Moment hierarchy for a Kitaev-type model in a field on a three-coordinated hexagonal net, K = (1, 1), h = 0.2

Spins 1/2 with Pauli matrices σ = (X, Y, Z) sit on an infinite three-coordinated hexagonal net. Its 3D cell has twelve sites (A1 to A12), and A12(1,0,−1) is A12 shifted by (1,0,−1) cells. Each cell's 18 bonds form two symmetry classes:
class 1, K₁ = 1: x-bonds A1–A2, A3–A4, A5–A11, A6–A7, A8–A9, A10–A12(1,0,−1) (making dimers)
class 2, K₂ = 1: y-bonds A1–A6, A2–A7(−1,0,−1), A3–A11(0,1,1), A4–A5, A8–A12(1,1,−1), A9–A10(−1,0,1); z-bonds A1–A4(−1,−1,−1), A2–A3, A5–A10, A6–A9(0,−1,1), A7–A8, A11–A12 (making chains)
H = Σ K σᵞᵢσᵞⱼ − h Σ (Xᵢ + Yᵢ + Zᵢ) counts each bond once, with h = 0.2. Here γ is the bond's own axis. Bound the ground-state energy per site, e.

Bounds and proved ranges are rounded outwards (lower ends down, upper ends up), and the levels in the term-by-term sum down. Gaps and percentages come from the printed numbers.

Let k₁, k₂ be the means of ⟨σᵞσᵞ⟩ over each class and m that of ⟨X + Y + Z⟩ over the sites. Then e = 0.5 k₁ + k₂ − 0.2 m. A symmetry that permutes the bonds' axes permutes X, Y and Z with them, by a rotation that includes time reversal if the permutation is odd. One bond is diagonal in Bell states, with levels −1, −1, 1, 1. X + Y + Z is ±√3. Term by term, e ≥ −(3/2) × 1 − 0.3465 = −1.8465.

Any state bounds e from above. These repeat a unit along the given cell vectors, perhaps with commuting or disjoint gates on top, so that interval arithmetic can evaluate them on the infinite lattice.
optimized unit | repeated by | e ≤
twelve unentangled spins | (1,0,0) (0,1,0) (0,0,1) | −0.53 + 10⁻⁶
twelve spins with 18 commuting gates exp(−iθSᶻSᶻ), one a bond, in local axes | (1,0,0) (0,1,0) (0,0,1) | −0.7379
two 12-site clusters | (1,0,0) (0,1,1) (0,0,2) | −0.7148
one 16-site and one 8-site cluster joined by five 4-site gates | (1,0,0) (0,1,0) (0,0,2) | −0.7647

The matrix ⟨P†Q⟩ over any list of operators is positive semidefinite in every state. A ground state averaged over symmetries keeps its energy, so entries can be equated under translations and 24 point operations. Optimizing over the remaining entries, or moments, is a semidefinite program, whose dual certificate is verified in interval arithmetic. The list is centred on A1, with 1 included, and reach is the sum of an operator's sites' distances from the centre, in bonds. For example, with A1, A2, A6, A4(−1,−1,−1) as sites 0 to 3, the matrix's real part includes
P \ Q | X₀ | X₁ | iY₀ | iY₀Z₃ | iZ₀Y₂
X₀ | 1 | k₁ | −⟨Z₀⟩ | −k₂ | k₂
X₁ | k₁ | 1 | 0 | 0 | 0
iY₀ | −⟨Z₀⟩ | 0 | 1 | ⟨Z₀⟩ | 0
iY₀Z₃ | −k₂ | 0 | ⟨Z₀⟩ | 1 | 0
iZ₀Y₂ | k₂ | 0 | 0 | 0 | 1

rung | operators added (how many) | moments | e ≥ | relative gap to −0.7647 | uncertified k₁, k₂, m | seconds
1 | X, Y, Z to reach 1 (12); H's own bond strings to reach 1 (3) | 38 | −0.8939 | 17% | −0.56, −0.56, 0.28 | <0.1
2 | X, Y, Z to reach 2 (30) | 146 | −0.8939 | 17% | −0.56, −0.56, 0.28 | <0.1
3 | other Pauli strings on bonds to reach 1 (24) | 321 | −0.8851 | 16% | −0.56, −0.56, 0.19 | 0.2
4 | products of spins two steps apart to reach 2 (81) | 1128 | −0.8850 | 16% | −0.56, −0.56, 0.19 | 2
5 | H's own bond strings to reach 5 (21); three-spin products to reach 2 (81) | 2336 | −0.8511 | 11% | −0.54, −0.54, 0.20 | 14
Three-spin products live on connected triples.

Starting from rung 4's −0.8850, each group of operators is either dropped or extended by one shell, and the extensions' gains were used to choose rung 5:
operators | e ≥ if dropped | next reach (how many) | moments | e ≥ if extended
X, Y, Z | −0.8943 | 3 (66) | 2601 | −0.8850
H's own bond strings | −0.8852 | 3 (9) | 1306 | −0.8842
other Pauli strings on bonds | −0.8939 | 3 (72) | 2888 | −0.8801
products of spins two steps apart | −0.8851 | not run | – | –
three-spin products | absent | 2 (81) | 1128 | −0.8824
Dropping X, Y, Z costs most, 0.0093 or 7.7% of that rung's gap. Of the extensions that were run, that of other Pauli strings on bonds gains most, 0.0049 or 4.1% of that rung's gap.

Rung 5 raises the −1.8465 found by hand to −0.8511, with a separate certificate that isn't printed. So −0.8511 ≤ e ≤ −0.7647, which is 0.2347 to 0.3211 below the unentangled state's −0.53. Diagonalizing 12 sites with periods (1,0,0) (0,1,0) (0,0,1) gives an uncertified −0.8566, which the lower bound rules out for the infinite lattice. Minimizing and maximizing a mean under rung 4 and e ≤ −0.7647 bounds it too.
symmetry-averaged mean | rung 5, uncertified | best trial state | proved range
k₁ | −0.541 | −0.486 | −0.908 to −0.059
k₂ | −0.541 | −0.482 | −0.703 to −0.256
m | 0.197 | 0.199 | −0.290 to 0.692

At other values of h, rung 4 and a state with commuting gates, its repeating unit and angles chosen afresh for each row, give these bounds, beside the rung's uncertified means:
h | e ≥ | e ≤ | relative gap | k₁ | k₂ | m
0 | −0.8661 | −0.7204 | 20% | −0.58 | −0.58 | 0.00
0.4 | −0.9450 | −0.7936 | 19% | −0.52 | −0.52 | 0.40
0.6 | −1.0448 | −0.9053 | 15% | −0.46 | −0.46 | 0.60
1 | −1.4122 | −1.3570 | 4.1% | −0.07 | −0.07 | 1.31